Ground state of a quantum graph with one independent loop and four Dirichlet ends

The wires are AB, BC, BE, CD, EN, FG, FH, GI, HK, JL, JM, KN, EO, HO, KO, NO of length 1; CF, GJ of length 3. On each, the Hamiltonian is −d²/dx². At an end marked O, ψ = 0. At the vertices A to N, ψ is continuous and its outgoing slopes add up to zero. Bound the lowest level λ₁.

Bounds are rounded outwards (lower ones down, upper ones up), and the tabulated energies are rounded up. Gaps come from the printed bounds.

The total length is 22, and cutting AB, CD, FG, GI, GJ, JL or JM would isolate a part from O, so rearrangement onto an interval with one free end gives λ₁ ≥ π²/1936 ≥ 0.00509.

The torsion function w solves −w″ = 1. Its vertex values, named after the vertices, obey Σ(own − neighbour's)/ℓ = Σℓ/2, summed over a vertex's wires, of lengths ℓ:

2A − 2B = 1
−2A + 6B − 2C − 2E = 3
−6B + 14C − 6D − 2F = 15
−2C + 2D = 1
−2B + 6E − 2N = 3
−2C + 14F − 6G − 6H = 15
−6F + 14G − 6I − 2J = 15
−2F + 6H − 2K = 3
−2G + 2I = 1
−2G + 14J − 6L − 6M = 15
−2H + 6K − 2N = 3
−2J + 2L = 1
−2J + 2M = 1
−2E − 2K + 6N = 3

So (A, B, C, D, E, F, G, H, I, J, K, L, M, N) = (1687, 1612, 2131, 2206, 793, 2338, 3313, 1057, 3388, 4888, 608, 4963, 4963, 542)/150.

wire | ℓ | w, with x from the first end | maximum | ∫w | ∫w²
AB | 1 | 1687/150 − x²/2 | 11.25 at A | 277/25 | 122.8
BC | 1 | 806/75 + 99x/25 − x²/2 | 14.21 at C | 314/25 | 158.8
BE | 1 | 806/75 − 124x/25 − x²/2 | 10.75 at B | 81/10 | 68.1
CD | 1 | 2131/150 + x − x²/2 | 14.71 at D | 14.54 | 211.4
CF | 3 | 2131/150 + 49x/25 − x²/2 | 16.13 at x = 49/25 | 46.94 | 735.3
EN | 1 | 793/150 − 88x/75 − x²/2 | 5.287 at E | 68/15 | 20.8
FG | 1 | 1169/75 + 7x − x²/2 | 22.09 at G | 473/25 | 361.5
FH | 1 | 1169/75 − 201x/25 − x²/2 | 15.59 at F | 57/5 | 136.0
GI | 1 | 3313/150 + x − x²/2 | 22.59 at I | 22.42 | 502.7
GJ | 3 | 3313/150 + 5x − x²/2 | 32.59 at J | 84.26 | 2394.5
HK | 1 | 1057/150 − 187x/75 − x²/2 | 7.047 at H | 169/30 | 32.5
JL | 1 | 2444/75 + x − x²/2 | 33.09 at L | 823/25 | 1083.7
JM | 1 | 2444/75 + x − x²/2 | 33.09 at M | 823/25 | 1083.7
KN | 1 | 304/75 + 3x/50 − x²/2 | 4.055 at x = 3/50 | 47/12 | 15.4
EO | 1 | 793/150 − 359x/75 − x²/2 | 5.287 at E | 2.73 | 9.8
HO | 1 | 1057/150 − 491x/75 − x²/2 | 7.047 at H | 3.61 | 17.1
KO | 1 | 304/75 − 533x/150 − x²/2 | 4.053 at K | 2.11 | 5.8
NO | 1 | 271/75 − 467x/150 − x²/2 | 3.613 at N | 1.89 | 4.7

For a positive function, the least value of −w″/w is a lower bound (Barta), so λ₁ ≥ 1/max w ≥ 0.03022. As a trial state, w gives λ₁ ≤ ∫w/∫w² ≈ 320.5/6965, at most 0.04602.

A bound on λ₂ comes from the trace of the Green function. Between vertices it is the inverse R of the conductance matrix, and 150R has the lower triangle

A: 341
B: 191 191
C: 158 158 254
D: 158 158 254 404
E: 74 74 62 62 86
F: 59 59 92 92 26 191
G: 59 59 92 92 26 191 341
H: 26 26 38 38 14 74 74 86
I: 59 59 92 92 26 191 341 74 491
J: 59 59 92 92 26 191 341 74 341 791
K: 19 19 22 22 16 31 31 34 31 31 71
L: 59 59 92 92 26 191 341 74 341 791 31 941
M: 59 59 92 92 26 191 341 74 341 791 31 791 941
N: 31 31 28 28 34 19 19 16 19 19 29 19 19 71

Setting ψ = 0 at all vertices lowers no level, and reduces Σ1/λₙ by T = Σℓ(Rᵤᵤ + Rᵤᵥ + Rᵥᵥ)/3 = (723 + 603 + 351 + 912 + 1611 + 191 + 723 + 351 + 1173 + 4419 + 191 + 2523 + 2523 + 171 + 86 + 86 + 71 + 71)/450 = 5593/150. It leaves the lowest levels π²/9 and π²/9. So 1/λ₁ ≤ T + 9/π², or λ₁ ≥ 0.02617, and 1/λ₂ ≤ T + 18/π² − 1/0.04602, or λ₂ ≥ 0.0575.

With more digits, the energy of w is 320.4767/6964.548 ≈ 0.0460154, and its variance is 22/6964.548 − 0.0460154² ≈ 0.00104144. Temple's bound is 0.0460154 − 0.00104144/(0.0575 − 0.0460154), which leaves nothing. Each further step solves −v″ = w and replaces w by v. The table gives its energy and variance, and Temple's bound both with λ₂ ≥ 0.0575 and with λ₂ ≥ 0.146, which an exact count of levels proves.

step | upper | variance | lower, with 0.0575 | with 0.146 | smaller gap/upper | time so far
1 | 0.046016 | 0.00104144 | no bound | 0.03559 | 23% | <1 ms
2 | 0.04201 | 3.38×10⁻⁵ | 0.03982 | 0.04168 | 0.79% | 3 ms
3 | 0.0417222 | 2.64×10⁻⁶ | 0.041554 | 0.041696 | 0.063% | 6 ms
4 | 0.041699127 | 2.122×10⁻⁷ | 0.0416856 | 0.0416970 | 0.0051% | 9 ms